A donor in a parabolic wire and a transverse magnetic field

The confinement has ω_x = 0.5 and ω_z = 0.5, and B = 0.25 lies along z. In effective atomic units and without spin, H = ½(p + A)² + 0.125x² + 0.125z² − 1/r, with A = (0, 0.25x, 0). Enclose E, the lowest level with odd parity under (x, y) → (−x, −y) and odd parity under z → −z, in the 3D continuum.

Bounds, including intermediate ones, are rounded outwards (lower ones down, upper ones up), and each ε up to which W ≥ 0 is proved is rounded down. Gaps and percentages come from the printed numbers.

Expanded, H = H₀ − 1/r with H₀ = ½p² + (5/32)x² + 0.125z² + 0.25x p_y. Its normal modes have Ω⁴ − 0.3125Ω² = 0, or Ω = 0 and 0.5590; Ω = 0.5 along z, with one quantum of 0.5 for the odd parity. So its spectrum in the sector starts at E₀ ≈ 1.030.

By the diamagnetic inequality in the half-space z > 0, 0.21(p + A)² − 1/r ≥ −0.125/0.42. The rest of H is at least 0.7749, so E ≥ 0.4772. Giving 0.15p² to the attraction puts its level n = 3 at −(1/18)/0.3. Then H₀ − 0.15p² has Ω⁴ − (7/32)Ω² = 0, or Ω = 0 and 0.4677; Ω = 0.4183 along z, with one quantum of 0.4183 for the odd parity, so it's at least 0.8613. Together, E ≥ 0.6761. From above, the trial function r² e^(−λr) with nℓ, m = 3d, −1 has ⟨H⟩ = 0.5λ² − (1/3)λ − 0.125 + 1.375/λ², and λ = 1.4 gives E ≤ 1.0899.

To prove E ≥ ε, show that H − ε has no negative eigenvalue. For a share t of the kinetic energy, write H − ε = [t(p² + λ²)/2 − 1/r] + W. The bracket is diagonal in the Sturmians, which are Coulomb functions with the common exponent λ and ⟨1/r⟩ = 1. Its entries are tλn − 1, with n = radial nodes + ℓ + 1, so only the first few are negative. If W ≥ 0, then W ≥ WP(PWP)⁻¹PW for any projector P (Aronszajn), and with P on a few Sturmians that leaves a finite matrix.

Now P takes all Sturmians with n ≤ N. The upper bound is Rayleigh–Ritz's in the same shells, with its own λ, and both are checked in interval arithmetic.
N | functions | λ | t | lower | upper | gap/binding | seconds, given λ
3 | 2 | 1.5 | 0.19 | 0.712 | 1.01 | 1.3 | 0.03
4 | 4 | 1.9 | 0.13 | 0.714 | 0.95 | 1.0 | 0.03
5 | 10 | 1.5 | 0.165 | 0.753 | 0.855 | 0.45 | 0.05
7 | 28 | 1.5 | 0.154 | 0.772 | 0.818 | 0.20 | 0.06
9 | 60 | 2 | 0.095 | 0.787 | 0.8076 | 0.090 | 0.06
12 | 140 | 2 | 0.092 | 0.7960 | 0.8025 | 0.028 | 0.1
16 | 336 | 2 | 0.09 | 0.79994 | 0.80092 | 0.0043 | 0.6
18 | 480 | 2 | 0.09 | 0.80040 | 0.80077 | 0.0016 | 1
With E₀ ≈ 1.029508, the binding energy obeys 0.22873 ≤ E₀ − E ≤ 0.22911, and relative gaps use its lower end. The earlier lower bounds fall short of the best upper one by 141% (diamagnetic inequality) and 55% (shared kinetic energy).

Keeping only the lowest angular momenta, at N = 12 and the same λ, with t searched afresh:
max ℓ | its weight in ψ at N = 18 (uncertified) | lower | upper
2 | 0.7425 | 0.725 | 0.93
4 | 0.1923 | 0.761 | 0.839
6 | 0.0487 | 0.781 | 0.815
8 | 0.0123 | 0.7916 | 0.8055

At N = 12 and λ = 2, a small t leaves more Sturmians with tλn < 1, and a large t makes W ≥ 0 fail sooner:
t | 1/(tλ) | W ≥ 0 is proved up to ε = | lower
0.009 | 55.6 | 1.0068 | none found
0.02 | 25.0 | 0.9791 | none found
0.05 | 10.0 | 0.9034 | 0.745
0.092 | 5.43 | 0.7970 | 0.7960
0.18 | 2.78 | 0.5722 | 0.572

The best Ritz function's moments (uncertified), with the first trial's in brackets, are ⟨1/r⟩ ≈ 0.329 (0.467), ⟨x²⟩ ≈ 0.983 (2.04), ⟨y²⟩ ≈ 10.0 (2.04), ⟨z²⟩ ≈ 2.81 (3.06) and ⟨L_z⟩ ≈ −0.116 (−1.00).

Other levels, bounded the same way:
sector | level | lower | upper | level − E ≥ | ≤
even m, even in z | 1 | −0.32163 | −0.32158 | −1.12240 | −1.12198
even m, odd in z | 1 | 0.56065 | 0.56067 | −0.24012 | −0.23973
odd m, even in z | 1 | 0.23655 | 0.23670 | −0.56422 | −0.56370

Varying B:
B | E₀ | binding at least | at most
0.0875 | 1.004 | 0.2092 | 0.2105
0.175 | 1.015 | 0.2178 | 0.2190
0.25 | 1.030 | 0.22873 | 0.22911
0.35 | 1.055 | 0.24577 | 0.24662